An electron and a repulsive charge in a hard sphere with an electric field

In atomic units and without spin, H = ½p² + 1/r + 2z in the continuum ball r < 2, with ψ = 0 at its wall. Enclose E, the lowest level with L_z = 0. Levels are counted within that sector.

Bounds are rounded outwards (lower ones and floors down, upper ones up). Gaps come from the printed numbers.

Split off U = 2z, which is at least −4 in the ball. The rest separates, and local energies bound its first levels:
level | orbital | at least | with U = −4
1 | 1s | 2.363 | −1.637
2 | 2p | 3.430 | −0.570
3 | 3d | 4.961 | 0.961
4 | 2s | 6.433 | 2.433
5 | 4f | 6.858 | 2.858
6 | 3p | 8.619 | 4.619

Try f = (2 − r)Y(0, 0), where Y(ℓ, m) are normalized spherical harmonics with Condon–Shortley signs.
  zY(0, 0) = r[(√3/3)Y(1, 0)], and ⟨r⟩ = 1.
With ⟨½p²⟩ = 5/4 and ⟨1/r⟩ = 5/4, E ≤ 1.25 + 1.25 ≤ 2.500, and the variance is 3.399. Temple's bound E ≥ ⟨H⟩ − variance/(ρ − ⟨H⟩) needs a floor ρ under level 2 but above ⟨H⟩, and −0.570 is too low.

To raise it, replace U by sU − 4(1 − s), so that every level rises with s. A floor ρ for one level then stays valid at larger s. There, each negative root of (H − ρ)v = μ(H − ρ)²v in a basis gives a floor ρ + 1/μ for one of the levels below (Lehmann). With 105 polynomials, and each s chosen beforehand from their Ritz values:
s | floor used | new floors, from level 1 | seconds, given the matrices
0.4 | 4.619 for level 6 | −0.271, 1.068, 2.570, 3.958, 4.463 | 0.004
0.5 | 4.463 for level 5 | 0.014, 1.474, 2.975, 4.317 | 0.004
0.8 | 4.317 for level 4 | 0.788, 2.629, 4.192 | 0.004
1 | 4.192 for level 3 | 1.256, 3.339 | 0.004
With ρ = 3.339 as the floor for level 2, the single function f gives E ≥ 2.5000 − 3.399/0.839 ≥ −1.6. Three orthogonal functions, each normalized, do better:
function | row of H | row of H² | coefficient
(2 − r)Y(0, 0) | 2.5000, −0.6614, 1.2344 | 9.649, −8.914, 7.021 | 5
(2 − r)(r − 1)Y(0, 0) | −0.6614, 7.0000, 0.8165 | −8.914, 74.403, 7.961 | 1
r(2 − r)Y(1, 0) | 1.2344, 0.8165, 3.5000 | 7.021, 7.961, 18.000 | −3
That mixture has ⟨H⟩ ≈ 52.455/35 ≈ 1.4987, ⟨H²⟩ ≈ 130.092/35 ≈ 3.717 and variance 1.47, so 0.69 ≤ E ≤ 1.50.

Lehmann's lower bound is Temple's for the best mixture. Here it and Ritz's upper bound use polynomials in r, x, y and z that vanish at the wall, and Δ ≈ 2.08 is the distance to level 2.
degree | functions | Lehmann from 3.339 | Ritz | gap/Δ | seconds, given the matrices
1 | 1 | −1.6 | 2.6 | 2.0 | 0.003
2 | 3 | 0.75 | 1.49 | 0.36 | 0.003
3 | 6 | 1.14 | 1.32 | 0.087 | 0.003
4 | 10 | 1.250 | 1.264 | 0.0067 | 0.003
5 | 15 | 1.2549 | 1.2568 | 9.1e-4 | 0.003
7 | 28 | 1.256272 | 1.256296 | 1.2e-5 | 0.004
9 | 45 | 1.25629424 | 1.25629441 | 8.2e-8 | 0.004
The first floor, −0.570, is below E itself.

The best function has ⟨z⟩ ≈ −0.866 (f has 0), and its largest weights are 0.5530 on Y(0, 0), 0.3826 on Y(1, 0), 0.0602 on Y(2, 0), 0.0040 on Y(3, 0) and 1.4e-4 on Y(4, 0) (uncertified).

Scaling the applied field:
factor | steps in s | level 2's floor before | after | lower | upper
0.1 | 1 | 3.030 | 3.434 | 2.34757 | 2.34758
0.3 | 1 | 2.230 | 3.457 | 2.22657 | 2.22658
0.7 | 2 | 0.630 | 3.455 | 1.74138 | 1.74139
1 | 4 | −0.570 | 3.339 | 1.25629 | 1.25630
1.3 | 5 | −1.770 | 2.917 | 0.70938 | 0.70939